Free energy of the Blume–Capel model on the honeycomb lattice with two types of bond

The infinite honeycomb lattice has sites A and B in each cell (x,y). With a bare letter meaning cell 0, the bonds of type 1 are the translates of A–B and A–B(−1,0); those of type 2 are the translates of A–B(0,−1). Each site has a spin σ = +1, 0 or −1. The Boltzmann weight has a factor (2/3)^(σᵢσⱼ) for each bond of type 1, 3^(σᵢσⱼ) for each bond of type 2 and 6^(σᵢ²) for each site. Z sums these weights on a box of N sites with free boundaries. Bound p = lim (ln Z)/N, which is −βf per site.

Bounds are rounded outwards (lower ones down, upper ones up). Gaps and percentages come from the printed numbers.

Label sublattices by y mod 2, and give the states +, 0, − independent probabilities (1/35, 1/35, 33/35) on A₀ and B₁; (33/35, 1/35, 1/35) on A₁ and B₀. By Gibbs–Bogoliubov, p is at least any state's entropy plus its mean log weight, here 0.2586 − 0.8359 ln(2/3) + 0.4180 ln 3 + (34/35) ln 6, so p ≥ 2.7973.

Order the sites by y, then x, then letter, and write the weight as a product of one factor W per site, which depends on that site and on a few earlier ones, its shield. Summing over the last site turns its W into a number R(shield), and so on backwards, so each site multiplies Z by between min R and max R. Moving a positive factor from some sites in one W to their translates in another leaves p unchanged, and can make R more even. Each site is numbered 0, and its shield 1, 2, … is the first k of its list, but always includes those before the semicolon, with which it interacts.
A: B(−1,0), B(0,−1); B(1,−1), B(2,−1), B(−2,0), B(3,−1), B(−3,0)
B: A; B(1,−1), B(−1,0), B(2,−1), B(−2,0), B(3,−1), B(−3,0)
Shield states are listed up to reversing all spins.

With nothing moved, only the sites that interact with site 0 matter.
A: W = (2/3)^(σ₀σ₁) · 3^(σ₀σ₂) · 6^(σ₀²), so R(++) = 12 + 1 + 3 = 16, R(+0) = 4 + 1 + 9 = 14, R(+−) = 4/3 + 1 + 27 = 88/3, R(0+) = 18 + 1 + 2 = 21, R(00) = 2×6 + 1 = 13.
B: W = (2/3)^(σ₀σ₁) · 6^(σ₀²), so R(+) = 4 + 1 + 9 = 14, R(0) = 2×6 + 1 = 13.
Hence 13 × 13 ≤ e^(2p) ≤ 88/3 × 14, and 2.564 ≤ p ≤ 3.009.

At k = 1, move factors from 2 of A to 0 of B and 1 of B to 0 of A.
A: W = (2/3)^(σ₀σ₁ + σ₂²) · 3^(σ₀σ₂) · 6^(σ₀²) · (9/8)^(σ₀²), so R(++) = 9 + 2/3 + 9/4 = 143/12, R(+0) = 9/2 + 1 + 81/8 = 125/8, R(+−) = 1 + 2/3 + 81/4 = 263/12, R(0+) = 27/2 + 2/3 + 3/2 = 47/3, R(00) = 2×27/4 + 1 = 29/2.
B: W = (2/3)^(−σ₀² + σ₀σ₁) · 6^(σ₀²) · (8/9)^(σ₁²), so R(+) = 16/3 + 8/9 + 12 = 164/9, R(0) = 2×9 + 1 = 19.
Hence 143/12 × 164/9 ≤ e^(2p) ≤ 263/12 × 19, and 2.690 ≤ p ≤ 3.016.

At k = 2, move factors from 1 of A to 0 of B; 2 of A to 0 of B and 1,2 of A to 0,2 of B.
A: W = (2/3)^(σ₀σ₁) · 3^(σ₀σ₂) · 6^(σ₀²) · (13/14)^(σ₁²) · (8/13)^(σ₂²) · (19/14)^(σ₁σ₂) · (23/22)^(σ₁²σ₂²), so R(++) = 5244/539 + 437/539 + 1311/539 = 6992/539, R(+0) = R(00) = 26/7 + 13/14 + 117/14 = 13, R(+−) = 368/627 + 92/209 + 2484/209 = 736/57, R(0+) = 144/13 + 8/13 + 16/13 = 168/13.
B: W = (2/3)^(σ₀σ₁) · 6^(σ₀²) · (14/13)^(σ₀²) · (13/8)^(σ₀²) · (14/19)^(σ₀σ₂) · (22/23)^(σ₀²σ₂²), so R(++) = 4.93 + 1 + 20.45 = 26.38, R(+0) = 7.00 + 1 + 15.75 = 23.75, R(+−) = 9.09 + 1 + 11.10 = 21.19, R(0+) = 7.40 + 1 + 13.63 = 22.03, R(00) = 2×10.50 + 1 = 22.00.
Hence, rounding outwards, 736/57 × 21.18 ≤ e^(2p) ≤ 13 × 26.38, and 2.805 ≤ p ≤ 2.919.

At k = 3, move factors from 1 of A to 0 of B; 2 of A to 0 of B; 1 of B to 0 of A; 1,2 of A to 0,2 of B; 2,3 of A to 3,0 of B and 1,2 of B to 0,3 of A.
A: W = (2/3)^(σ₀σ₁) · 3^(σ₀σ₂) · 6^(σ₀²) · (17/18)^(σ₁²) · (7/11)^(σ₂²) · (15/14)^(σ₀²) · (4/3)^(σ₁σ₂) · (23/24)^(σ₂σ₃) · (13/12)^(σ₀σ₃), so R(+++) = 13.74, R(++0) = 13.68, R(++−) = 9.92 + 0.84 + 2.91 = 13.67, R(+0+) = 13.74, R(+00) = 14.10, R(+0−) = 14.55, R(+−+) = 13.76, R(+−0) = 14.13, R(+−−) = 14.54, R(0++) = 12.74 + 0.61 + 1.21 = 14.56, R(0+0) = 14.27, R(0+−) = 14.03, R(00+) = 13.90, R(000) = 13.86.
B: W = (2/3)^(σ₀σ₁) · 6^(σ₀²) · (18/17)^(σ₀²) · (11/7)^(σ₀²) · (14/15)^(σ₁²) · (3/4)^(σ₀σ₂) · (24/23)^(σ₀σ₃) · (12/13)^(σ₁σ₂), so R(+++) = 21.83, R(++0) = 22.36, R(++−) = 4.12 + 0.86 + 17.95 = 22.93, R(+0+) = 6.482 + 0.933 + 13.394 ≈ 20.81, R(+00) = 21.12, R(+0−) = 21.47, R(+−+) = 21.26, R(+−0) = 21.34, R(+−−) = 21.46, R(0++) = 21.57, R(0+0) = 21.80, R(0+−) = 22.07, R(00+) = 20.98, R(000) = 20.97.
Hence, rounding outwards, 13.67 × 20.80 ≤ e^(2p) ≤ 14.56 × 22.94, and 2.825 ≤ p ≤ 2.906.

Next, arbitrary moved factors are optimized for each side separately, the lower one by a local search. The upper bound is then the Markov entropy decomposition, which replaces the entropy per site by that of a site given its shield. Gaps are relative to Δ = p − 2.2931, the gain over uniformly random states, which is 0.576 at the midpoint of the best bounds.
k | shield states | p ≥ | p ≤ | gap/Δ | time
1 | 7 | 2.696 | 2.988 | 51% | 0.06 s
2 | 10 | 2.808 | 2.913 | 18% | 0.07 s
3 | 28 | 2.847 | 2.888 | 7.1% | 0.07 s
4 | 82 | 2.863 | 2.876 | 2.3% | 0.09 s
5 | 244 | 2.8644 | 2.8738 | 1.6% | 0.2 s
6 | 730 | 2.8677 | 2.8709 | 0.56% | 0.6 s
7 | 2,188 | 2.8679 | 2.8707 | 0.49% | 5 s

Adding B(2,−1) for A and B(2,−1) for B at k = 4 divides the gap by 3.2, while adding B(−3,0) for A and B(−3,0) for B at k = 7 removes 13% of it. The table's lower bounds first beat the product state's at k = 2. The Bethe approximation, 2.8628, lies 0.89% of Δ below the best lower bound. At k = 5, the upper bound is 3.009 with nothing moved, 2.9873 with one-site factors, 2.8744 with pairs and 2.8738 with triples, as with all factors.

The local distribution that attains the k = 7 upper bound has, uncertified, ⟨σᵢσⱼ⟩ = −0.440 on type 1, ⟨σᵢσⱼ⟩ = 0.756 on type 2 and ⟨σᵢ²⟩ = 0.960, against −0.836, 0.836 and 0.971 in the product state. With the weight 6^(σᵢ²) changed to w^(σᵢ²), w = 5 gives p ≤ 2.6964 and w = 36/5 gives p ≤ 3.0464. As p is convex in ln w, with slope ⟨σᵢ²⟩, chords to p ≥ 2.8679 prove 0.940 ≤ ⟨σᵢ²⟩ ≤ 0.980, averaged over sites.